18 particles with the logarithmic repulsion −ln r in a periodic 2D cell

18 identical classical particles lie in a periodic cell of area 18, which is a 1 : 3 rectangle. They and their images interact by v(r) = −ln r, in a uniform neutralizing background. Enclose e₀, the least value of the energy per particle e.

Bounds, including those on the frustration, are rounded outwards (lower ones down, upper ones up). Gaps come from the printed bounds.

The edges are 2.449, 7.348, and the wave exp(2πik·x) with indices (n₁ n₂) has k² = q/54, where q = 9n₁² + n₂². Take Ewald's split v = s + w with s = ½E₁(πr²), and let a hat denote the Fourier transform. Then e = b + ½ Σ s(r) + ½ Σ m ŵ(k). The first sum is over a particle's partners and images, averaged over particles, and the second over k ≠ 0, with m = |Σ exp(2πik·x)|²/324. The constant is b = [−ŝ(0) − w(0)]/2 = −0.68049. Both sums are nonnegative, so e₀ ≥ −0.6805.

A Bravais lattice fits if its reciprocal basis has integer indices with determinant ±18. The best found are:
basis | q | first three r (partners) | ½ Σ s | ½ Σ m ŵ | e, at most
(2 4) (2 −5) | 52, 61 | 0.981 (2), 1.063 (2), 1.225 (2) | 0.0104 | 0.0130 | −0.6570
(2 −4) (1 7) | 52, 58 | 0.981 (2), 1.036 (2), 1.291 (2) | 0.0109 | 0.0136 | −0.6559
(1 6) (2 −6) | 45, 72 | 0.913 (2), 1.155 (2), 1.225 (2) | 0.0130 | 0.0167 | −0.6507
(2 2) (0 9) | 40, 81 | 0.861 (2), 1.225 (2), 1.255 (2) | 0.01710 | 0.02265 | −0.6407
None of 304 numerical descents beats the first.

Following Delsarte and Yudin, move a function g(x) = Σ g_k cos(2πk·x)/18 from the first sum to the second. Both stay nonnegative if g lies below s summed over images and g_k ≥ −ŵ(k), and the bound rises by [g₀ − g(0)]/2. Linear programs find g, and Taylor bounds on boxes prove the inequality. Gaps are relative to the 0.0235 between b and the upper bound. Unused waves have g_k = 0, so their ½ Σ m ŵ is dropped, which is listed for the best trial on the same scale. The relaxed (dual) optimum can give an unused wave an impossible m ≤ −0.002, and the first with k² < 5.5 is named.
q up to | waves | lower bound | gap | dropped | violated | seconds
18 | 22 | −0.6767 | 84% | 55% | m(1 4) = −0.66 | 0.1
36 | 36 | −0.6717 | 63% | 55% | m(2 1) = −0.068 | 0.3
58 | 62 | −0.6672 | 43% | 21% | m(2 6) = −0.015 | 0.5
117 | 126 | −0.6587 | 7.2% | under 0.1% | m(0 11) = −0.088 | 0.3
181 | 198 | −0.6583 | 5.5% | under 0.1% | m(4 7) = −0.14 | 0.8
265 | 286 | −0.6583 | 5.5% | under 0.1% | m(3 14) = −0.12 | 0.6
So −0.6583 ≤ e₀ ≤ −0.6570.

Some waves of the best certificate, with m averaged over those related by symmetry (uncertified; 0 means zero within the solvers' tolerance):
indices | number | q | k | ŵ | ŵ + g_k | m, relaxed | m, trial
(0 1) | 2 | 1 | 0.136 | 8.11 | 8.11 | 0 | 0
(0 2) | 2 | 4 | 0.272 | 1.70 | 1.70 | 0 | 0
(0 3) | 2 | 9 | 0.408 | 0.566 | 0.560 | 0 | 0
(1 5) | 4 | 34 | 0.793 | 0.0350 | 0.0205 | 0 | 0
(0 6) | 2 | 36 | 0.816 | 0.0294 | 0.0196 | 0 | 0
(2 0) | 2 | 36 | 0.816 | 0.0294 | 0.0102 | 0 | 0
(2 1) | 4 | 37 | 0.828 | 0.0270 | 0.00864 | 0 | 0
(2 2) | 4 | 40 | 0.861 | 0.0210 | 0.00499 | 0 | 0
(1 6) | 4 | 45 | 0.913 | 0.0139 | 0.00390 | 0 | 0
(2 3) | 4 | 45 | 0.913 | 0.0139 | 0.0016 | 0 | 0
(0 7) | 2 | 49 | 0.953 | 0.0101 | 0.00348 | 0 | 0
(2 4) | 4 | 52 | 0.981 | 0.00802 | 0 | 0.34 | 0.50
(1 7) | 4 | 58 | 1.036 | 0.00507 | 0 | 0.23 | 0
(2 5) | 4 | 61 | 1.063 | 0.00405 | 0 | 0.35 | 0.50
(0 8) | 2 | 64 | 1.089 | 0.00324 | 0 | 0.31 | 0
(2 6) | 4 | 72 | 1.155 | 0.00181 | 0.00052 | 0 | 0
(1 8) | 4 | 73 | 1.163 | 0.00168 | 0.00030 | 0 | 0
(0 9) | 2 | 81 | 1.225 | 0.000953 | 0 | 0.33 | 1
(3 0) | 2 | 81 | 1.225 | 0.000953 | 0 | 0.036 | 0
(3 1) | 4 | 82 | 1.232 | 0.000888 | 8.2×10⁻⁶ | 0 | 0
(4 8) | 4 | 208 | 1.963 | 2.29×10⁻⁷ | 5.0×10⁻⁵ | 0 | 0.50
Over all waves, and from unrounded values, the trial's ½ Σ (ŵ + g_k) m is 8% of the gap, with 4% from (4 8), and its pairs' s − g is the rest.

The infinite triangular crystal has e = −0.66056. This cell provably frustrates it, by between 0.0022 and 0.0036 per particle.